Two bosons in a harmonic trap with a barrier, in one dimension

Two bosons (ħ = m = 1) move in the continuum on the whole line, in the potential v(x) = 0.5x² + 3 exp(−(x − 0.5)²). They have the Gaussian repulsion w(r) = 2 exp(−r²). E is the lowest level, and E′ the second level.

Bounds, including those on orbital energies and Onsager's cost, are rounded outwards (lower ones down, upper ones up). Tabulated gaps come from the printed numbers.

Cutting the line at ±6 with Neumann conditions can only lower E, and v ≥ 18.000 outside. With one or two particles out there, their repulsion dropped and the rest bounded as below, the energy is at least 1.638 + 18.000 = 19.638 or 2 × 18.000 = 36.000. So a lower bound for |x| < 6 holds on the whole line, up to 19.638.

Inside the cuts, orbitals 1 to 4 have energies of at least 1.638, 2.854, 3.272, 4.298. Dropping w gives E ≥ 2 × 1.638 = 3.276.

Onsager: w is positive definite, so the two particles with countercharges 0.6 and 0.6 at −1.5 and −0.25 have energy ≥ 0, self-terms included. In place of their repulsion, v gains 0.6w(|x + 1.5|) + 0.6w(|x + 0.25|), at a cost of ½(2 + 0.6² + 0.6²)w(0) + 0.36w(1.25) ≤ 2.871. The new levels inside the cuts give E ≥ 2 × 2.985 − 2.871 = 3.099, worse than dropping w.

A preliminary trial state gives E ≤ 4.39. Bazley's inequality w ≥ P[P(w + c)⁻¹P]⁻¹P − c holds for any projection P and shift c > 0. If P keeps the orbital products with energy under the cutoff 4.39 + c, all others stay at or above 4.39, and a finite matrix gives the bound. For the orbitals (1,1) alone, ⟨w⟩ ≈ 1.301 would become 1/1.2126 − 0.1 ≈ 0.725 at c = 0.1. The cutoff 4.49 keeps one state and gives 4.000. The final trial state's main configurations in the first eight orbitals have these uncertified weights.
orbitals | energy | in that matrix's lowest state | in the final trial state
(1,1) | 2 × 1.638 = 3.276 | 1.0000 | 0.7803
(1,2) | 1.638 + 2.854 = 4.492 | left out | 0.1429
(1,3) | 1.638 + 3.272 = 4.910 | left out | 0.0397
(1,4) | 1.638 + 4.298 = 5.936 | left out | 0.0123
(2,2) | 2 × 2.854 = 5.708 | left out | 0.0082
(2,3) | 2.854 + 3.272 = 6.126 | left out | 0.0080
(3,3) | 2 × 3.272 = 6.544 | left out | 0.0058
all others | – | under 0.0005 | 0.0028

Rayleigh–Ritz with walls at ±6 gives upper bounds, and gaps are relative to w's effect, 1.11.
c | cutoff | Neumann states | lower | upper | gap | time
0.1 | 4.49 | 1 | 4.00 | 4.58 | 52% | 20 ms
1 | 5.39 | 3 | 4.32 | 4.47 | 14% | 20 ms
3 | 7.39 | 9 | 4.3799 | 4.3894 | 0.86% | 20 ms
7 | 11.39 | 28 | 4.38279 | 4.38310 | 0.028% | 20 ms
15 | 19.39 | 89 | 4.3828535 | 4.3828582 | 0.00042% | 30 ms
At the fixed cutoff 11.39, c = 0.35 gives 4.379248, c = 3.5 gives 4.382521, c = 7 gives 4.382796 and c = 7.7 gives only the omitted states' 11.39 − 7.7 = 3.69. Altogether 4.3828535 ≤ E ≤ 4.3828582. Even without w, the enclosures of the orbital energies would leave a gap of 2.1×10⁻⁶.

The same method encloses the other states.
state | bound without w (inside the cuts) | main orbitals and weight | lower | upper | minus E
second level | 4.492 | (1,2), 66% | 4.7321396 | 4.7321468 | [0.3492814, 0.3492933]
third level | 4.910 | (1,3), 67% | 5.8200030 | 5.8200089 | [1.4371448, 1.4371554]

Other repulsions give:
w | E | E′ − E
0.2 exp(−r²) | [3.40493, 3.40494] | [1.12724, 1.12726]
0.5 exp(−r²) | [3.59293, 3.59295] | [0.98212, 0.98215]
exp(−r²) | [3.88980, 3.88981] | [0.73553, 0.73555]
3 exp(−r²) | [4.59698, 4.59699] | [0.40610, 0.40612]